Extinction rate of an epidemic with temporary immunity

Each site of an infinite chain is empty (0) or holds a particle (infected, I, or recovered and immune, R). Strings of adjacent sites change as follows:
I → R at rate 1
R → 0 at rate 0.75
I0 → II and 0I → II at rate 0.25 each
R → I at rate 0.5
Bound the gap α above the empty state: the supremum of the rates at which the mean particle number decays exponentially from every finite start.

Bounds are rounded outwards (lower ones down, upper ones up). Percentages come from the printed bounds.

Let [w] count the occurrences of a pattern w, with * for any site, and let a prime denote the expected rate of change. Empty sites can be eliminated, as in [I0] = [I] − [II] − [IR]. Then
[I]′ = −0.5[I] + 0.5[R] − 0.5[II] − 0.25[IR] − 0.25[RI]
[R]′ = [I] − 1.25[R]
[II]′ = 0.5[I] − 2.5[II] + 0.25[IR] + 0.25[RI] + 0.5[I*I] − 0.5[III] − 0.5[IRI]
[IR]′ = [II] − 2.25[IR] + 0.5[RR] + 0.25[I*R] − 0.25[IIR] − 0.25[IRR]
[RI]′ = [II] − 2.25[RI] + 0.5[RR] + 0.25[R*I] − 0.25[RII] − 0.25[RRI]
[RR]′ = [IR] + [RI] − 2.5[RR]

Lower bounds. These equations need not close. It is enough to find a combination F, at least a multiple of the particle number, with F′ ≤ −γF in every finite configuration; then α ≥ γ.
- F = 100[I] + 43[R] has F′ = −7[I] − 3.75[R] − 50[II] − 25[IR] − 25[RI]. On the configurations I, R, II, IR, RI, RR, −F′/F is 0.07, 0.09, 0.32, 0.25, 0.25, 0.09. In general −F′ − 0.07F = 0.74[R] + 50[II] + 25[IR] + 25[RI] ≥ 0, so α ≥ 0.07.
- F = 100[I] + 49[R] − 41[II] − 22[IR] − 22[RI] − 10[RR] = 59[I] + 39[R] + 22[0I] + 10[0R] + 19[I0] + 7[IR] has F′ = −21.5[I] − 11.25[R] + 8.5[II] + 4.25[IR] + 4.25[RI] + 3[RR] − 20.5[I*I] − 5.5[I*R] + 20.5[III] + 5.5[IIR] + 20.5[IRI] + 5.5[IRR] − 5.5[R*I] + 5.5[RII] + 5.5[RRI]. On the configurations I, R, II, IR, RI, RR, −F′/F is 0.22, 0.23, 0.22, 0.22, 0.22, 0.22. In general −F′ − 0.21F = 0.5[I] + 0.06[R] + 0.9[0R] + 0.11[II] + 1.27[IR] + 0.37[RI] + 20.5[I0I] + 5.5[I0R] + 5.5[R0I] ≥ 0, so α ≥ 0.21.

Upper bounds. Ending the process once its particles span more than 2 sites only speeds the decay. The shapes I, R, II, IR, RI, RR then have the generator G = [[−1.5,1,0.5,0,0,0], [0.5,−1.25,0,0,0,0], [0,0,−2.5,1,1,0], [0.75,0,0.5,−2.5,0,1], [0.75,0,0.5,0,−2.5,1], [0,1.5,0,0.5,0.5,−2.5]]. The vector f = (35, 21, 34, 36, 36, 32) has −Gf = (14.5, 8.75, 13, 14.75, 14.75, 12.5) ≤ 0.417f, so α ≤ 0.417. Widths 1, 2, 3, 5, 7 with f optimized give 0.657, 0.410, 0.304, 0.243, 0.2297 (the last in 2 s).

An F with F′ ≥ −γF likewise gives α ≤ γ. Linear programs over the patterns up to each length, verified in integers, give:
length | α ≥ | α ≤ | seconds
1 | 0.0746 | 0.407 | 0.2
2 | 0.2212 | 0.288 | 0.2
3 | 0.2255 | 0.251 | 0.2
4 | 0.2261 | 0.237 | 0.6
5 | 0.2262 | 0.2308 | 6

So 0.2262 ≤ α ≤ 0.2297, a width of 1.5% of the upper bound. Counts of single sites reach 32% of the upper bound.